Two qubits, and two modes with transverse coupling

With Pauli matrices X, Y, Z and untruncated oscillators a and b, in units of a's quantum,
H = 0.5(Z₁ + Z₂) + a†a + 2b†b + 0.4X₂(a + a†) + 0.3(X₁ + X₂)(b + b†).
Bound the ground energy E from below, by sums of squares and by constraints on the ground state's moments.

Bounds are rounded outwards (lower ones down, upper ones up). Gaps and percentages come from the printed numbers, unless stated otherwise.

H is real and commutes with Z₁Z₂(−1)^(a†a + b†b). A Ritz state with up to 6 quanta gives E ≤ −1.14888553, which is S ≈ 0.149 below the uncoupled level at −1.000. Dropping the squares A†A with A = 0.4X₂ + a and 2A†A with A = 0.15(X₁ + X₂) + b leaves −0.25 + 0.5(Z₁ + Z₂) − 0.09X₁X₂, so E ≥ −1.2541, a gap of 0.71 S.

Any other squares A†A may be dropped too, if what remains acts on the qubits alone. Letting A combine a, a†, b, b† and qubit operators of the same symmetry gives −1.1544, closing 95% of that gap. Further terms in A, the best pair first, with the runners-up in brackets:
Z₂a and Z₂a†: −1.14951, 99% closed (in their place, the pair with Z₁Z₂a would reach about −1.14994 and that with Y₁Y₂a −1.15282).

Pruned and rounded, such a certificate is H = R + Σ Qᵢⱼvᵢ†vⱼ, with Q positive semidefinite and given by its lower triangle:
v = (X₁, iY₁, X₂, iY₂, a, a†, b, b†),
Q = [0.28; −0.25, 0.244; 0, 0.012, 0.359; 0.01, 0, −0.25, 0.222; 0.003, −0.003, 0.312, −0.087, 0.963; −0.003, −0.003, 0.088, −0.087, 0, 0.037; 0.254, −0.049, 0.259, −0.043, −0.018, −0.006, 1.981; 0.046, −0.049, 0.041, −0.043, 0.006, 0.018, 0, 0.019].
Expanding reproduces H's terms with oscillators, for example:
X₂a: 0.312 + 0.088 = 0.4
X₁b: 0.254 + 0.046 = 0.3
X₂b: 0.259 + 0.041 = 0.3
a†a: 0.963 + 0.037 = 1
b†b: 1.981 + 0.019 = 2
X₁a: 0.003 − 0.003 = 0
iY₁a: 0.003 − 0.003 = 0
iY₂a: 0.087 − 0.087 = 0
iY₁b: 0.049 − 0.049 = 0
iY₂b: 0.043 − 0.043 = 0
What remains is R = −1.161, so E ≥ −1.161. This short version closes 88% of the first gap.

Allowing every A that is linear in the oscillators is the same as minimizing ⟨H⟩ over moments of degree 2 with all ⟨A†A⟩ ≥ 0, and gives −1.14903. An eigenstate also has ⟨[H, O]⟩ = 0, which that optimum violates. Of the most violated cases, these four gain most, with shares from unrounded bounds:
[H, X₁X₂a²] = −0.8X₁a − 2X₁X₂a² + i(X₁Y₂a² + Y₁X₂a²) has the mean 0.010. Imposed alone, it closes 8.7% of what is left.
[H, X₁a] = −0.4X₁X₂ − X₁a + iY₁a has the mean −0.0019. Imposed alone, it closes 1.4% of what is left.
[H, X₁Z₂a] = −0.4iX₁Y₂ − X₁Z₂a + iY₁Z₂a − 0.8i(X₁Y₂a² + X₁Y₂a†a) − 0.6i(X₁Y₂ab + X₁Y₂b†a) has the mean −0.0022. Imposed alone, it closes 1.3% of what is left.
[H, iY₁a] = −0.4iY₁X₂ + X₁a − iY₁a − 0.6(Z₁ab + Z₁b†a) has the mean 0.0022. Imposed alone, it closes 1.3% of what is left.
A ground state has ⟨O†[H, O]⟩ ≥ 0 as well, since O cannot lower its energy. The cases that limit the fourth moments are
O = a²: ⟨0.8X₂a†²a + 2a†²a²⟩ ≤ 0.
O = ab: ⟨0.3(X₁a†b†a + X₂a†b†a) + 0.4X₂a†b†b + 3a†b†ab⟩ ≤ 0.
O = b²: ⟨0.6(X₁b†²b + X₂b†²b) + 4b†²b²⟩ ≤ 0.

In the table O runs over the products whose commutator fits the degree, and ⟨Oᵢ†[H, Oⱼ]⟩ is a positive matrix.
constraints | moments | lower bound | gap/S | time
degree 2: squares | 65 | −1.14903 | 9.7e-4 | 20 ms
and [H, O] | 65 | −1.148968 | 5.5e-4 | 20 ms
and O†[H, O] | 65 | −1.148948 | 4.2e-4 | 70 ms
degree 4: squares alone | 291 | −1.14903 | 9.7e-4 | 0.2 s
and O†[H, O] for O = a², ab, b² | 291 | −1.14888578 | 1.7e-6 | 0.2 s
and [H, O] | 291 | −1.14888568 | 1.0e-6 | 0.3 s
and O†[H, O] | 291 | −1.14888557* | 2.7e-7 | 0.9 s
*Proved, but the solver was too inaccurate to tell whether these constraints give more.
Squares of degree 4 alone gain nothing, as their quartic terms cannot cancel. The solver's residuals are bounded with the ground state's ‖aᵏψ‖ ≤ 0.4ᵏ and ‖bᵏψ‖ ≤ 0.3ᵏ, which follow from taking those powers for O. Maximizing ⟨H⟩ under the last row's constraints gives E ≤ −1.1488855 with no trial state.

With ⟨H⟩ held below the Ritz bound, the sixth row encloses these moments of the equal mixture of ground states:
moment | first row's optimum (uncertified) | proved
⟨Z₁⟩ | −0.975 | [−0.9748, −0.9747]
⟨Z₂⟩ | −0.891 | [−0.8916, −0.8915]
⟨X₂a⟩ | −0.223 | [−0.2217, −0.2216]
⟨X₁b⟩ | −0.114 | [−0.1142, −0.1141]
⟨X₂b⟩ | −0.119 | [−0.1189, −0.1188]
⟨a²⟩ | 0.089 | [0.0886, 0.0887]
⟨a†a⟩ | 0.052 | [0.0510, 0.0511]
⟨b†b⟩ | 0.025 | [0.0251, 0.0252]